Three quarks of masses 3/2, 5 and 15 with a Coulomb strength of 1/4

In the 3D continuum (ħ = 1), with no exchange symmetry imposed, H = p₁²/3 + p₂²/10 + p₃²/30 + Σ (rᵢⱼ − 1/(4rᵢⱼ)). Bound the lowest energy E at zero total momentum.

Final and intermediate bounds are rounded outwards (lower ones down, upper ones up), with their coefficients rounded in the safe direction. Gaps come from the printed numbers.

1. Sharing the kinetic energy. Each of these momenta is conjugate to its pair's separation, and is squared using p₁ + p₂ + p₃ = 0:
k₁₂ = 0.72p₁ − 0.28p₂, k₁₂² = 0.72p₁² + 0.28p₂² − 0.2016p₃²
k₁₃ = 0.8p₁ − p₃/5, k₁₃² = 0.8p₁² − 0.16p₂² + p₃²/5
k₂₃ = 2p₂/3 − p₃/3, k₂₃² = −2p₁²/9 + 2p₂²/3 + p₃²/3
The kinetic energy is at least 0.238k₁₂² + 0.231k₁₃² + 0.105k₂₃², term by term:
p₁²: 0.72·0.238 + 0.8·0.231 − (2/9)·0.105 ≤ 1/3
p₂²: 0.28·0.238 − 0.16·0.231 + (2/3)·0.105 ≤ 0.1
p₃²: −0.2016·0.238 + 0.2·0.231 + (1/3)·0.105 ≤ 1/30

2. The pairs. H is at least the sum of three pair Hamiltonians, each its ak² plus its potential. If φu > 0 and Q = r(h − ε)(φu)/φ ≥ 0, then h ≥ ε, by Barta's inequality. The polynomial u is the series solution of Q = 0, cut off and rounded down.
As 0.238 ≥ 1/4.21, pair 12 is at least h/4.21, with h = −∇² − 1.0525/r + 4.21r.
ε = 4.44, φ = exp(−3.3r): Q = −ru″ − (2 − 6.6r)u′ + (5.5475 − 15.33r + 4.21r²)u.
Then u = 1 + 2.773r + 3.059r² + 1.587r³ gives Q ≥ 0.0015 + 0.0010175r + 0.0045125r² + 5.0063r³ − 11.451r⁴ + 6.6812r⁵ ≥ 0, as 11.451² ≤ 4·5.0063·6.6812.
As 0.231 ≥ 1/4.33, pair 13 is at least h/4.33, with h = −∇² − 1.0825/r + 4.33r.
ε = 4.49, φ = exp(−3.4r): Q = −ru″ − (2 − 6.8r)u′ + (5.7175 − 16.05r + 4.33r²)u.
Then u = 1 + 2.85r + 3.27r² + 1.81r³ gives Q ≥ 0.0175 + 0.004875r + 0.03572r² + 7.129r³ − 14.90r⁴ + 7.837r⁵ ≥ 0, as 14.90² ≤ 4·7.129·7.837.
As 0.105 ≥ 1/9.53, pair 23 is at least h/9.53, with h = −∇² − 2.3825/r + 9.53r.
ε = 5.52, φ = exp(−4.6r): Q = −ru″ − (2 − 9.2r)u′ + (6.8175 − 26.68r + 9.53r²)u.
Then u = 1 + 3.408r + 4.651r² + 2.990r³ gives Q ≥ 0.0015 + 0.00164r + 0.011152r² + 11.297r³ − 35.450r⁴ + 28.494r⁵ ≥ 0, as 35.450² ≤ 4·11.297·28.494.
So E ≥ 4.44/4.21 + 4.49/4.33 + 5.52/9.53 ≥ 2.670.

3. A Gaussian. Take ψ = exp(−(r₁₂² + 2r₁₃² + 5r₂₃²)/2), and read its coefficients as conductances, with Laplacian
L = [3, −1, −2; −1, 6, −5; −2, −5, 7].
With node 3 grounded, its inverse is [6, 1; 1, 3]/17.
The resistances Rᵢⱼ are 7 (12), 6 (13) and 3 (23), over 17. Each component of rᵢⱼ has the variance Rᵢⱼ/2, so ⟨r⟩ = 2√(R/π) and ⟨1/r⟩ = 2/√(πR), while ⟨pᵢ²⟩ = 3Lᵢᵢ/2. The kinetic energy is (3/4)(3/(3/2) + 6/5 + 7/15) = 11/4, Σ⟨1/r⟩ = 2√(17/π)·(1/√7 + 1/√6 + 1/√3) ≥ 6.3438, and Σ⟨r⟩ = 2(√7 + √6 + √3)/√(17π) ≤ 1.8685.

4. The upper bound. Stretching that state by t gives ⟨H⟩ ≤ 11/(4t²) + 1.8685t − 1.5859/t. At t = 1.24, E ≤ 2.827.

Result: 2.670 ≤ E ≤ 2.827. The gap is 8.8% of the trial state's kinetic energy, (11/4)/1.24² ≈ 1.79. Exact pair levels, which guided each ε, would give 2.748, and a basis of Gaussians gives 2.773 (both uncertified).

Second case. With no exchange symmetry imposed, H = p₁²/3 + p₂²/10 + p₃²/30 + Σ (rᵢⱼ − 0.4/rᵢⱼ).

1. Sharing the kinetic energy.
k₁₂ = 3p₁/4 − p₂/4, k₁₂² = 3p₁²/4 + p₂²/4 − 3p₃²/16
k₁₃ = 0.8p₁ − p₃/5, k₁₃² = 0.8p₁² − 0.16p₂² + p₃²/5
k₂₃ = 2p₂/3 − p₃/3, k₂₃² = −2p₁²/9 + 2p₂²/3 + p₃²/3
The kinetic energy is at least 0.246k₁₂² + 0.215k₁₃² + 0.109k₂₃², term by term:
p₁²: (3/4)·0.246 + 0.8·0.215 − (2/9)·0.109 ≤ 1/3
p₂²: (1/4)·0.246 − 0.16·0.215 + (2/3)·0.109 ≤ 0.1
p₃²: −(3/16)·0.246 + 0.2·0.215 + (1/3)·0.109 ≤ 1/30

2. The pairs.
As 0.246 ≥ 1/4.07, pair 12 is at least h/4.07, with h = −∇² − 1.628/r + 4.07r.
ε = 3.41, φ = exp(−3.4r): Q = −ru″ − (2 − 6.8r)u′ + (5.172 − 14.97r + 4.07r²)u.
Then u = 1 + 2.586r + 2.664r² + 1.280r³ gives Q ≥ 0.005592r + 0.006188r² + 3.3771r³ − 8.3192r⁴ + 5.2096r⁵ ≥ 0, as 8.3192² ≤ 4·3.3771·5.2096.
As 0.215 ≥ 1/4.66, pair 13 is at least h/4.66, with h = −∇² − 1.864/r + 4.66r.
ε = 3.45, φ = exp(−3.6r): Q = −ru″ − (2 − 7.2r)u′ + (5.336 − 16.41r + 4.66r²)u.
Then u = 1 + 2.668r + 2.839r² + 1.409r³ gives Q ≥ 0.002048r + 0.000624r² + 3.7977r³ − 9.8920r⁴ + 6.5659r⁵ ≥ 0, as 9.8920² ≤ 4·3.7977·6.5659.
As 0.109 ≥ 1/9.18, pair 23 is at least h/9.18, with h = −∇² − 3.672/r + 9.18r.
ε = 2.00, φ = exp(−4.2r): Q = −ru″ − (2 − 8.4r)u′ + (4.728 − 19.64r + 9.18r²)u.
Then u = 1 + 2.36r + 1.89r² gives Q ≥ 0.008 + 0.00208r + 3.517r² − 15.46r³ + 17.35r⁴ ≥ 0, as 15.46² ≤ 4·3.517·17.35.
So E ≥ 3.41/4.07 + 3.45/4.66 + 2.00/9.18 ≥ 1.796.

3. A Gaussian. As in the last case.

4. The upper bound. Stretching that state by t gives ⟨H⟩ ≤ 11/(4t²) + 1.8685t − 2.5375/t. At t = 1.12, E ≤ 2.020.

Result: 1.796 ≤ E ≤ 2.020. The gap is 10.2% of the trial state's kinetic energy, (11/4)/1.12² ≈ 2.19. Exact pair levels would give 1.873, and a basis of Gaussians gives 1.917 (both uncertified).